Two-sided bounds on the two lowest ³F° levels of Si¹²⁺

Two electrons move in continuous space around a fixed nucleus of charge 14. In atomic units,
H = p₁²/2 + p₂²/2 − 14/r₁ − 14/r₂ + 1/r₁₂.
The ³F° sector has L = 3, odd parity and antisymmetry in the positions of 1 and 2. Its continuum starts at E∞ = −98, the 1s energy of Si¹³⁺. Enclose its lowest levels E₁ ≤ E₂, relative to the binding energies Bₖ = E∞ − Eₖ.

Bounds and the final ranges are rounded outwards (lower ends down, upper ends up). Gaps, shortfalls and percentages in the text come from the printed numbers, unless stated otherwise.

Dropping the repulsion. Removing the positive term 1/r₁₂ lowers every level and leaves the hydrogenic energies −98/n₁² − 98/n₂², of which those with both particles above 1s lie in the continuum. So E₁ ≥ −104.125 (1s4f), E₂ ≥ −101.920 (1s5f), E₃ ≥ −100.723 (1s6f) and E₄ ≥ −100.000 (1s7f). These products are antisymmetrized. The radial functions begin 1s ∝ exp(−14r), 4f ∝ r³ exp(−3.5r), 5f ∝ r³(1 − 0.7r) exp(−2.8r), 6f ∝ r³(1 − (7/6)r + 0.302r²) exp(−(7/3)r) and 7f ∝ r³(1 − 1.5r + (2/3)r² − (4/45)r³) exp(−2r).

Bazley's projection. Part of the repulsion can be put back: summed over the lowest j of these states, Cauchy–Schwarz gives 1/r₁₂ ≥ Σ |m⟩(D⁻¹)ₘₙ⟨n| with Dₘₙ = ⟨m|r₁₂|n⟩. For 1s4f, 1s5f, 1s6f and 1s7f,
D ≈ [1.29, −0.379, −0.139, −0.0787; −0.379, 2.25, −0.643, −0.243; −0.139, −0.643, 3.43, −0.937; −0.0787, −0.243, −0.937, 4.82],
D⁻¹ ≈ [0.834, 0.166, 0.0749, 0.0365; 0.166, 0.511, 0.117, 0.0511; 0.0749, 0.117, 0.336, 0.0725; 0.0365, 0.0511, 0.0725, 0.225],
whose diagonal keeps 95%, 91%, 86% and 79% of their mean repulsions 0.875, 0.560, 0.389 and 0.286. Adding such a matrix, unrounded, to the j energies and diagonalizing gives the bounds below, for some of the j tried. States left out keep their energies, and are named in brackets where they set a bound.
j | up to | E₁ ≥ | E₂ ≥ | E₃ ≥
1 | 1s4f | −103.350 | −101.920 (1s5f) | −100.723 (1s6f)
2 | 1s5f | −103.320 | −101.444 | −100.723 (1s6f)
3 | 1s6f | −103.312 | −101.419 | −100.398
4 | 1s7f | −103.308 | −101.412 | −100.381
13 | 1s16f | −103.301 | −101.401 | −100.366

Temple and Lehmann. Take the bound on E₃, rounded down, as ρ = −100.37. No level lies between E₂ and ρ, so (H − E₂)(H + 100.37) ≥ 0. Any ψ with ⟨H⟩ < −100.37 and variance σ² then gives E₂ ≥ ⟨H⟩ − σ²/(−100.37 − ⟨H⟩). Temple's bound uses the second Rayleigh–Ritz function, and Lehmann's the function that maximizes the right-hand side, among
ψ = [w₂³P(Ω) + w₁w₂²P(Ω − 2) + w₁²w₂P(Ω − 4) + w₁³P(Ω − 6)] exp(−14r₁ − 2.6r₂) + [w₂³P(Ω − 2) + w₁w₂²P(Ω − 3)] exp(−11r₁ − 11r₂) − (1 ↔ 2),
where wⱼ = xⱼ + iyⱼ, and each P(n) is any polynomial of degree n in r₁, r₂, r₁₂ (absent for n < 0). For φ = w₂³ exp(−14r₁ − 2.6r₂), with θᵢ the angle at particle i,
Hφ/φ ≈ −101.38 − 3.6/r₂ + 1/r₁₂,
[H, r₁₂]φ/φ ≈ −5/r₁₂ + 14 cos θ₁ + 2.6 cos θ₂ + 3w₁/(w₂r₁₂),
so a factor 1 + 0.5r₁₂ cancels φ's pole at r₁₂ = 0. In ψ the exchange term adds a node there, which changes that factor to 1 + 0.25r₁₂. The table gives the Ritz upper bound, that function's variance, the two lower bounds, and the gap from Lehmann to Ritz.
Ω | terms | Ritz | σ² | Temple | Lehmann | gap/B₂ | seconds
1 | 4 | −101.380019 | 0.00322 | −101.3833 | −101.3832 | 9.4e-4 | 0.03
2 | 12 | −101.380031 | 0.00241 | −101.3825 | −101.3824 | 7.0e-4 | 0.09
3 | 29 | −101.380047 | 6.77e-4 | −101.38072 | −101.38063 | 1.7e-4 | 0.2
4 | 60 | −101.380051 | 9.77e-5 | −101.380148 | −101.380130 | 2.3e-5 | 0.6
5 | 110 | −101.3800516 | 1.23e-5 | −101.380064 | −101.3800605 | 2.6e-6 | 2
6 | 185 | −101.3800516 | 1.62e-6 | −101.3800533 | −101.3800527 | 3.3e-7 | 3
7 | 291 | −101.380051648 | 2.05e-7 | −101.38005186 | −101.38005177 | 3.6e-8 | 10
Interval arithmetic certifies −101.38005177 ≤ E₂ ≤ −101.380051648, and the upper bound gives the scale B₂ ≈ 3.380.

A certificate of 9 terms:
ψ = (1 − 0.654r₂ + 0.00955r₁₂ − 0.00188r₁r₂ + 0.00189r₁r₁₂ − 0.00436r₁₂² + 0.00058r₁₂³) w₂³ exp(−14r₁ − 2.6r₂) + (−0.487r₂ + 0.45r₁₂) w₂³ exp(−11r₁ − 11r₂) − (1 ↔ 2)
has ⟨H⟩ ≈ −101.380040 and σ² ≈ 9.27e-4. Subtracting 9.27e-4/1.01004 gives E₂ ≥ −101.38096, which is 2.7e-4 B₂ short of the upper bound. Refitting without each term in turn, with unrounded coefficients, multiplies the shortfall by 1700, 2000, 1.8, 1.0, 1.0, 1.6, 1.4, 1.6, 1.9.

What mattered for E₂. With the space at Ω = 5 restricted in one way at a time, the unrounded bounds lie this far from the unrounded Ritz value at Ω = 7, in units of B₂:
restriction | terms | Ritz above | Lehmann below
full space | 110 | 9.7e-9 | 2.6e-6
without exp(−11r₁ − 11r₂) | 80 | 8.0e-7 | 1.2e-4
no r₁₂ in P | 50 | 5.2e-6 | 5.4e-4
even powers of r₁₂ in P | 70 | 4.3e-7 | 8.8e-5
P linear in r₁₂ | 81 | 5.1e-8 | 1.2e-5
P quadratic in r₁₂ | 98 | 1.1e-8 | 3.2e-6
only the factor w₂³ | 76 | 1.6e-7 | 1.8e-5
exact cusps for each factor and exponential | 89 | 4.7e-5 | 0.0036

Level 1. The lower bound on E₂, rounded down, now serves as ρ = −101.39, with
ψ = [w₂³P(Ω) + w₁w₂²P(Ω − 2) + w₁²w₂P(Ω − 4) + w₁³P(Ω − 6)] exp(−14r₁ − 4.2r₂) + [w₂³P(Ω − 2) + w₁w₂²P(Ω − 3)] exp(−11r₁ − 11r₂) − (1 ↔ 2). Its first term has Hφ/φ ≈ −106.82 + 2.8/r₂ + 1/r₁₂.
Ω | terms | Ritz | σ² | Temple | Lehmann | gap/B₁ | seconds
0 | 1 | −102.8 | 2.29 | −104.5 | −104.5 | 0.32 | 0.02
1 | 4 | −103.238 | 0.319 | −103.42 | −103.316 | 0.015 | 0.04
2 | 12 | −103.2786 | 0.0685 | −103.315 | −103.2830 | 8.3e-4 | 0.2
3 | 29 | −103.28123 | 0.00575 | −103.2843 | −103.28143 | 3.8e-5 | 0.3
4 | 60 | −103.281328 | 2.62e-4 | −103.28147 | −103.281340 | 2.3e-6 | 0.7
5 | 110 | −103.28133142 | 8.00e-6 | −103.2813357 | −103.28133234 | 1.7e-7 | 1
At Ω = 2, by the unrounded values, Lehmann gives up about 0.0075 in ⟨H⟩ to cut σ² from 0.0685 to 0.0221. So −103.28133234 ≤ E₁ ≤ −103.28133142, and the upper bound gives the scale B₁ ≈ 5.281.

A certificate of 8 terms:
ψ = (1 + 1.4r₂ + 0.014r₁₂ − 0.1r₁r₂ + 0.1r₁r₁₂ + 0.41r₂³) w₂³ exp(−14r₁ − 4.2r₂) + (−0.37r₁ + 0.4r₁₂) w₂³ exp(−11r₁ − 11r₂) − (1 ↔ 2)
has ⟨H⟩ ≈ −103.280636 and σ² ≈ 0.002556. Subtracting 0.002556/1.890636 gives E₁ ≥ −103.28199, which is 1.2e-4 B₁ short of the upper bound. Refitted without each term in turn, the shortfall grows by factors of 210, 110, 1.7, 1.8, 1.8, 48, 1.3, 1.6.

Uncertified moments of three trial functions for E₁, where a cusp is the mean logarithmic slope of ψ at contact:
function | Ritz, Ω = 2 | Lehmann, Ω = 2 | Ritz, Ω = 5
⟨r₁⟩ = ⟨r₂⟩ | 0.7394 | 0.7165 | 0.7459
⟨r₁₂⟩ | 1.376 | 1.330 | 1.389
⟨1/r₁₂⟩ | 0.8165 | 0.8423 | 0.8124
cusp in r₁ (Kato's value: −14) | −14.00 | −14.00 | −14.00

Where the slack in E₁ is. By quadrature, each range of the larger distance holds these shares of the Ritz function's probability and variance:
max(r₁, r₂) | probability at Ω = 4 | σ² at Ω = 2 | σ² at Ω = 4
below 0.04 | < 0.1% | < 0.1% | < 0.1%
0.04 to 0.2 | < 0.1% | 11.8% | 2.9%
0.2 to 1 | 20.8% | 69.2% | 58.7%
1 to 3 | 78.9% | 17.8% | 30.9%
above 3 | 0.3% | 1.2% | 7.5%

Bazley's slack. At j = 13, with an eigenvector of about 0.995 1s4f − 0.090 1s5f − 0.026 1s6f − 0.013 1s7f + …, the bound E₁ ≥ −103.301 falls short of the best upper bound by 0.0037 B₁. By the unrounded bounds, adding the single state 2p3d recovers 3.1% of the shortfall, 2s4f 0.056%, 2p4d 0.82%, 3p3d 0.38%, 3s4f 0.0063% and 3p4d 0.10%. These gains needn't add, and these states together recover 4.3%.

What follows. Far out, the outer electron feels −13/r, so B = 84.5/ν² defines an effective quantum number ν. One unit of energy is about 27.211 eV, and the approximate values come from the lower ends. The last 3 columns show how far each lower bound falls short of the best upper one, divided by that level's scale.
k | Bₖ | ≈ Bₖ in eV | ν | no repulsion | Bazley | Lehmann
1 | 5.28133142 to 5.28133234 | 144 | 3.999968 to 3.999970 | 0.16 | 0.0037 | 1.7e-7
2 | 3.380051648 to 3.380051770 | 92.0 | 4.999961 to 4.999962 | 0.16 | 0.0062 | 3.6e-8
A separate calculation by the same method puts the ¹S ground state between −187.40705000 and −187.40704999, so in this nonrelativistic model E₁ lies 84.12571765 to 84.12571858 above it, or about 2289 eV.